Particular solutions in a convex quadrilateral

The vertices are A(0, 0), B(4, 1), C(6, 3) and D(1, 2), anticlockwise. Enclose the lowest eigenvalues of the continuum −∇² with hard walls.

Bounds are rounded outwards (lower ones down, upper ones up), and the relative error ε is rounded up.

In polar coordinates about a corner, with θ = 0 on the next side and continuous across the polygon, write [ν] = J_ν(2.08r) sin νθ. If ν is a multiple of 180°/angle, this vanishes on both adjacent sides. The sum u of the terms below solves −∇²u = 2.08²u exactly, and is fitted to be small on the walls. Every fit starts from an accurate finite-element estimate of the level.

corner | angle | terms | r, θ at (2.2, 1.4) | value there
A | 49.40° | 0.69[3.644] + 0.03[7.288] | 2.608, 18.4° | 0.247
B | 149.04° | 0.36[1.208] + 0.06[2.416] − 0.3[3.623] − 0.2[4.831] − 0.04[6.039] + 0.25[7.247] | 1.844, 122.5° | −0.079
C | 33.69° | 0.02[5.343] | 4.123, 11.5° | 0.002
D | 127.87° | 1.27[1.408] − 0.97[2.815] + 1.16[4.223] − 0.44[5.630] | 1.342, 90.0° | 0.829

side | u at its midpoint, corner by corner | proved bound on its size along the side
AB | −0.003 + 0.002 = −0.001 | 0.023
BC | 0.044 − 0.067 = −0.023 | 0.031
CD | −0.1842 + 0.1911 = 0.0069 | 0.013
DA | 0.0009 − 0.0018 = −0.0009 | 0.0098

On the disc of radius 0.8 about (2.2, 1.4), the angular mean of u is 0.999 J₀(2.08r), whose square integrates to 0.999²π×0.8²(J₀² + J₁²), with J₀ = 0.419 and J₁ = 0.575 at the rim. So ‖u‖ ≥ 1.00. Then ε = (wall maximum)√area/‖u‖ ≤ 0.031√7.5/1.00 ≤ 0.085, and Moler–Payne puts a level between 2.08²/(1 ± ε), in [3.98, 4.73]. It is λ₁, since finite elements prove λ₂ ≥ 6.13. Longer sums, with the wavenumber refitted, give:

terms | relative error ε | lower | upper | time
16 | 0.066 | 4.06 | 4.64 | 0.1 s
24 | 0.016 | 4.27 | 4.42 | 0.2 s
32 | 0.0017 | 4.336 | 4.352 | 0.3 s
40 | 5.8×10⁻⁵ | 4.34350 | 4.34402 | 0.3 s
48 | 1.6×10⁻⁵ | 4.34368 | 4.34383 | 0.3 s

With one corner left out and all 32 terms placed at the others, ε is 0.021 without B (ν = 1.208), 0.014 without D (ν = 1.408), 0.0026 without A (ν = 3.644) and 0.00039 without C (ν = 5.343).

Higher levels are enclosed in the same way, and numbered by finite-element bounds on their neighbours.

level | the one before ≤ | the next ≥ | ε, 48 terms | enclosure
2 | 4.35 | 8.83 | 2.2×10⁻⁵ | 6.18629 to 6.18657
3 | 6.19 | 11.9 | 3.5×10⁻⁵ | 8.94632 to 8.94695
4 | 8.95 | 14.9 | 0.0012 | 12.192 to 12.222